H in a magnetic field of 1 and in a cavity of radius 4, m = −1: a short moment bootstrap, with its complete proof

An electron moves at distance r from a charge 1 fixed at the origin, and at distance ρ from the z axis. A magnetic field of strength 1 is parallel to z. In the symmetric gauge, and with spin left out, it adds 1²/8 times the squared distance from the axis, and 1/2 times the angular momentum about it. A hard wall confines it to r ≤ 4. E is the lowest level with angular momentum −1 about the z axis. In atomic units
  H = −∇²/2 + V, with V = −1/r − 1/2 + ρ²/8.
A large variational calculation gives a computed E, which guides the searches but is not used in the proofs. The task is to bound E from both sides without a basis set, by a proof that can be checked by hand.

The configurations are 0 ≤ ρ ≤ r ≤ 4. The lowest state is unique and has no nodes beyond those that its symmetry forces, so it is χ times a function of r and ρ, where χ = x − iy. As ∇²χ = 0, ∇²(χf) = χΔf, where Δf = ∇²f + 2∇χ·∇f/χ. Then
  |∇r|² = 1, |∇ρ|² = 1, ∇r·∇ρ = ρ/r, Δr = 4/r, Δρ = 3/ρ.

Let ψ be the lowest state, ⟨X⟩ the mean of X with weight |ψ|², and g = ∇ ln(ψ/χ). For any function f, ⟨f(H − E)⟩ = 0, which after integrating by parts reads
  ⟨f|g|²/2 + f(V − E) − Δf/4⟩ = 0.
For any vector field Y, integrating by parts gives
  ⟨Y·g + div Y/2⟩ = 0,
where div includes the weight |χ|², so that div(h∇v) = ∇h·∇v + hΔv. Here Y and ∇f must stay bounded near the charges, have no jumps, and grow at most like a power, so that no boundary term is left. The bootstrap keeps a few of these identities, forgets that they come from a wave function, and allows any probability distribution of the configuration and of g that satisfies them. The bound is the lowest energy of any allowed distribution. An identity that this distribution already satisfies can't improve it alone. One that it violates may not either, if other distributions tie with it. To prove a bound, add the identities with multipliers, so that f and Y become sums. Completing the square in g gives
  ⟨f(V − E) − Δf/4 + div Y/2 − |Y|²/(2f)⟩ ≤ 0, provided that f ≥ 0.
So if the function in these brackets is nowhere negative with E₀ in place of E, then (E − E₀)⟨f⟩ ≥ 0, and E ≥ E₀. “Proved” means that this was verified rigorously for all configurations by Bernstein subdivision. Proved bounds are rounded outwards. Limits are for ε → 0⁺, and a vanishing probability can still add to a mean that is large there. The distributions are rounded, so they meet even the kept identities only to within about 3% of their terms.

Each round scans a list of 10 simple identities for single additions, taking each f with its matching Y. It also looks for groups, by adding all the identities up to some degree and, if they gain, dropping the least useful in turn. It sets aside additions that gain too little, are numerically doubtful, or would bring more than 6 new identities or 10 in all. Of the rest it keeps the one with the largest estimate of ln(old gap/new gap)/(n + 1), even if another has a better bound. Here n is the number of identities added, and the gap is to the computed E. Any other additions shown are picked afterwards, and only if their bounds are worse and don't nearly tie. The tests on the distributions also come afterwards, and play no part in the choice.

Start with (1) and (2):
  (1) f = 1: ⟨|g|²⟩/2 − ⟨1/r⟩ − 1/2 + ⟨ρ²⟩/8 − E = 0.
  (2) Y = ∇r: ⟨∇r·g⟩ + 2⟨1/r⟩ = 0.
With f = 1 and Y = 0.5∇r, E ≥ −0.63 is proved.
The allowed distribution with the lowest energy is about this one (computed), which no wave function has:
  probability 1 at r = 4, ρ = 0 (at the wall, along the axis), with g = −0.5∇r

Round 1. Some of the candidate identities, tested on this distribution with E = −0.63:
  (3) f = r: ⟨r|g|²⟩/2 − ⟨1/r⟩ − 1 − ⟨r⟩/2 + ⟨rρ²⟩/8 − E⟨r⟩ = 0.
    Here the left side is 0.50 − 0.25 − 1.00 − 2.00 + 0 + 2.52 ≈ −0.23.
  (4) Y = r∇r: ⟨r∇r·g⟩ + 5/2 = 0.
    Here the left side is −2.00 + 2.50 ≈ 0.50.
  (5) Y = ρ∇ρ: ⟨ρ∇ρ·g⟩ + 2 = 0.
    Here the left side is 0 + 2.00 ≈ 2.00.
Adding identities to those kept so far would give (computed):
  (3) and (4): E ≥ −0.51
  (4): E ≥ −0.62
  (5): E ≥ −0.04
Keep (5). The optimum is near f = 1 and Y = 0.636∇r + 0.299ρ∇ρ.
The search goes on, and adds identities in two more rounds. A short proof is then sought for each round in turn, from the last back, and this is the latest round that gives one. The best bound proved along the way, by Bernstein subdivision, is E ≥ 0.034, with f = 1 − 0.053r + 0.019ρ² and Y = (0.5 + 0.044ρ²)∇r + 0.29ρ∇ρ.

For a short proof, settle for E₀ = −0.05. Try larger and larger scales for the multipliers, rounding them to whole numbers one at a time and optimizing the rest again. The shortest proof found has f = 8 and Y = 4∇r + 3ρ∇ρ. Then
  Δf = 0
  div Y = 16/r + 12
  |Y|² = 16 + 24ρ²/r + 9ρ²
  U = f(V − E₀) − Δf/4 + div Y/2 = 2.4 + ρ²
No term of f is negative, so it remains to show that 2fU ≥ |Y|². Multiply by D = 5r, which is positive:
  2DU = 24r + 10rρ²
  D|Y|² = 80r + 120ρ² + 45rρ²
  N = D(2fU − |Y|²) = 112r − 120ρ² + 35rρ²
Put r = 4 − 4w + 4vw and ρ = 4v, with 0 ≤ v ≤ 1 and 0 ≤ w ≤ 1. Then
  N = 448 − 448w + 320v² + 448vw − 2240v²w + 2240v³w = 27vw(4 − 9v)² + 8(1 − w)(56 + 37v²) + 24v² + 16vw + 53v³w
In the final forms, every term is a product of squares and of factors that are nonnegative in the allowed ranges, so N ≥ 0 everywhere, and E ≥ −0.05.

For an upper bound, try ψ = χP, with P equal to (16 − r²) times a polynomial. With the parameters optimized (computed), a constant polynomial gives 0.520. Add up to three more terms, one at a time, for as long as each closes at least 5% of the gap to the computed E and leaves the working short.
For the first of them, eight candidates are tried. The best, and a few of those that do clearly worse, would give:
  ρ²: 0.224
  rρ²: 0.265
  r² − ρ²: 0.515
  ρ⁴: 0.322
  r: 0.163
Keep r.
The other seven are tried for the next term, and are listed in the same way:
  r²: 0.098
  ρ²: 0.163
  ρ⁴: 0.157
  r³: 0.102
Keep r².
The other six are tried for the next term, and are listed in the same way:
  r⁴: 0.096
  ρ⁴: 0.094
  ρ²: 0.090
  r³: 0.096
  rρ²: 0.092
Keep ρ².

Take S = 0 and P = (16 − r²)(95 − 47r + 7r² − ρ²). By the variational principle E ≤ ⟨WP² + |∇P|²/2⟩/⟨P²⟩, where ⟨X⟩ is now the mean of X with weight |χ|². Here
  W = V + ΔS/2 − |∇S|²/2 = −1/r − 1/2 + ρ²/8
  P² = 2310400 − 2286080r + 617184r² − 48640ρ² + 117312r³ + 24064rρ² − 91679r⁴ + 2496r²ρ² + 256ρ⁴ + 12126r⁵ − 3008r³ρ² + 1971r⁶ + 258r⁴ρ² − 32r²ρ⁴ − 658r⁷ + 94r⁵ρ² + 49r⁸ − 14r⁶ρ² + r⁴ρ⁴
  |∇P|²/2 = 282752 − 25568r + 24064ρ²/r − 105454r² − 576ρ² + 25850r³ − 7520rρ² + 17977r⁴/2 + 968r²ρ² − 64ρ⁴ − 3948r⁵ + 564r³ρ² + 392r⁶ − 110r⁴ρ² + 6r²ρ⁴
Averaged over directions with weight |χ|², ρ² → 4r²/5, ρ⁴ → 24r⁴/35 and ρ⁶ → 64r⁶/105. The radial integral has the weight r⁴, with r from 0 to 4. Every integrand is then a polynomial.
With the exact means, ⟨P²⟩ ≈ 12650 and ⟨WP² + |∇P|²/2⟩ ≈ 1138, which proves E ≤ 0.090.

Together, −0.05 ≤ E ≤ 0.090, a window of 0.14.